Is there a gap in a qubit chain with the moves 010 ↔ 100 and 011 ↔ 110?

Each site of an infinite chain has the states |0⟩, |1⟩, and H = Σhᵢ, where hᵢ acts on 3 consecutive sites as P₁ + P₂ + 2P₃, with orthogonal projectors on
P₁: 3|010⟩ − |100⟩
P₂: 3|011⟩ − |110⟩
P₃: the span of |001⟩, |111⟩
Bound Δ, the infimum of the positive spectrum over all finite defects and domain walls between zero-energy states.

All bounds are rounded outwards (lower ones down, upper ones up). The percentage width comes from the printed bounds, as does the percentage after “at least”, which is rounded down.

The moves conserve the count N(1). Up to period 3, the repeating pattern on which no term acts is 0.

Upper bounds. H maps a finite defect in such patterns only to other shapes and positions of it, and any positive level among these is at least Δ (z is the Bloch phase per step, tried at ±1). A search of hundreds of defects for low levels gave this example:
- …000 1 000… only hops, in steps of 1. On it 10H = 30 − 3z − 3z⁻¹. At z = 1 this is 12/5.

On 4 sites, h₁+h₂ splits the strings on which it acts into connected classes:
0001: 2
0010 0100 1000: [[29,−3,0], [−3,10,−3], [0,−3,1]]/10, characteristic polynomial 100x³ − 400x² + 311x − 2, eigenvalues 0.00648, 1.05, 2.95
0011 0110 1010 1100: [[29,−3,0,0], [−3,10,0,−3], [0,0,9,−3], [0,−3,−3,2]]/10, characteristic polynomial 500x⁴ − 2500x³ + 3550x² − 1550x + 9, eigenvalues 0.00589, 0.924, 1.12, 2.95
0101 1001 (and 1 more with this spectrum): [[9,−3], [−3,21]]/10, characteristic polynomial 5x² − 15x + 9, eigenvalues (15 − 3√5)/10, (15 + 3√5)/10
0111 1101: [[29,−3], [−3,1]]/10, characteristic polynomial 5x² − 15x + 1, eigenvalues (15 − √205)/10, (15 + √205)/10
1111: 4

On 5 sites, h₁+h₂+h₃ has these lowest classes:
00001: 2
00010 00100 01000 10000: [[29,−3,0,0], [−3,30,−3,0], [0,−3,10,−3], [0,0,−3,1]]/10, characteristic polynomial 50x⁴ − 350x³ + 751x² − 463x + 3, eigenvalues 0.00655, 1.05, 2.67, 3.28
00011 00110 01010 01100 10010 10100 11000: [[29,−3,0,0,0,0,0], [−3,30,0,−3,0,0,0], [0,0,18,−3,−3,0,0], [0,−3,−3,11,0,0,−3], [0,0,−3,0,30,−3,0], [0,0,0,0,−3,10,−3], [0,0,0,−3,0,−3,2]]/10, eigenvalues 0.0150, 0.964, 1.11, 1.85, …
00111 01101 10101 11001: [[49,−3,0,0], [−3,10,0,−3], [0,0,9,−3], [0,−3,−3,22]]/10, characteristic polynomial 500x⁴ − 4500x³ + 12450x² − 12770x + 4347, eigenvalues 0.800, 0.948, 2.33, 4.92
01011 01110 10011 10110 11010 11100: [[18,−3,−3,0,0,0], [−3,30,0,0,−3,0], [−3,0,30,−3,0,0], [0,0,−3,10,0,−3], [0,−3,0,0,10,−3], [0,0,0,−3,−3,22]]/10, characteristic polynomial (100x² − 400x + 291)(500x⁴ − 4000x³ + 11255x² − 13020x + 5094), eigenvalues 0.824, (20 − √109)/10, 1.67, 2.33, …
01111 11011 11110: [[49,−3,0], [−3,10,−3], [0,−3,41]]/10, characteristic polynomial 100x³ − 1000x² + 2891x − 1928, eigenvalues 0.949, 4.13, 4.92

A short certificate, checked exactly, is M = 0.05{h₁,h₂} + 0.15{h₂,h₃} + 0.8{h₃,h₄} + {h₂,h₄} + {h₁,h₄} + ΣᵢΣ_P aᵢ(P) g(P) Pᵢ ≥ 0, where h = Σg(P) P:
projector | g | a₁, a₂, a₃, a₄ | g − Σa
P₁ | 1 | 0.23, 0.1, 0.25, −1.27 | 1.69
P₂ | 1 | 0.25, 0.2, 0.05, −1.19 | 1.69
P₃ | 2 | 0.07, 0.12, 0.05, 0.07 | 1.69
The anticommutators have total weight 1 at each distance up to 3, as in H², and farther terms commute and have products ≥ 0. So the translates of M add up to at most H² − 1.69H, and Δ ≥ 1.69.

Lower bounds. Let εₘ be the least nonzero level of m consecutive terms with open ends. Terms more than 2 apart commute, so their products are ≥ 0, and ‖h‖ ≤ 2. Squaring the block and adding its translates, as Knabe did, then gives Δ ≥ (mεₘ − 2² × 2)/(m − 2), which no length below makes positive. More flexibly, a semidefinite program makes Σᵢⱼhᵢhⱼ/(m − |i − j|) − γΣhᵢ/m + Y⊗1 − 1⊗Y ≥ 0 on the block, where Y acts on the excited states of m − 1 terms, within each class of strings that they connect. Over all translates Y cancels and only distant products are missing, so H² ≥ γH and Δ ≥ γ.
m | largest matrix | εₘ ≥ | in the class of | unknowns in Y | γ | seconds
3 | 7 | 0.00654 | 00010 | 27 | 0.839 | 0.07
4 | 13 | 0.00654 | 000010 | 86 | 2.377 | 0.1
5 | 24 | 0.00654 | 0000010 | 290 | 2.39999 | 0.2
6 | 46 | 0.00654 | 00000010 | – | not run | 0.03
7 | 86 | 0.00654 | 000000010 | – | not run | 0.04
8 | 166 | 0.00654 | 0000000010 | – | not run | 0.3
9 | 314 | 0.00654 | 00000000010 | – | not run | 0.3

What mattered at m = 5. Each version of that inequality is limited by a worst block state (uncertified), whose products at distance 0, 1, … add up to about the best γ, in units of its energy. With Y = 0 it has 24, 40, 35, 1, ≈0% of its energy on successive terms, whereas Y forces equal shares.
version | % of its energy in the leading parts of h | products by distance | γ
Y = 0 | P₁: 44, P₂: 30, P₃: 26 | 1.263, −1.429, −0.193, 0.039, 0.001 | none
no products beyond distance 2 | P₂: 92, P₃: 8, the rest: <1 | 1.076, 0.022, −0.071 | 1.02
full | P₃: 83, P₁: 17 | 1.833, 0.900, −0.333, ≈0, ≈0 | 2.39999

So 2.39999 ≤ Δ ≤ 12/5, a width of under 0.001% of the upper bound. The level ε₉ ≤ 0.00655, with 33, 66, 1, ≈0, ≈0, ≈0, ≈0, ≈0, ≈0% of its energy on successive terms, lies at least 99% below Δ: the ends put it inside the bulk gap.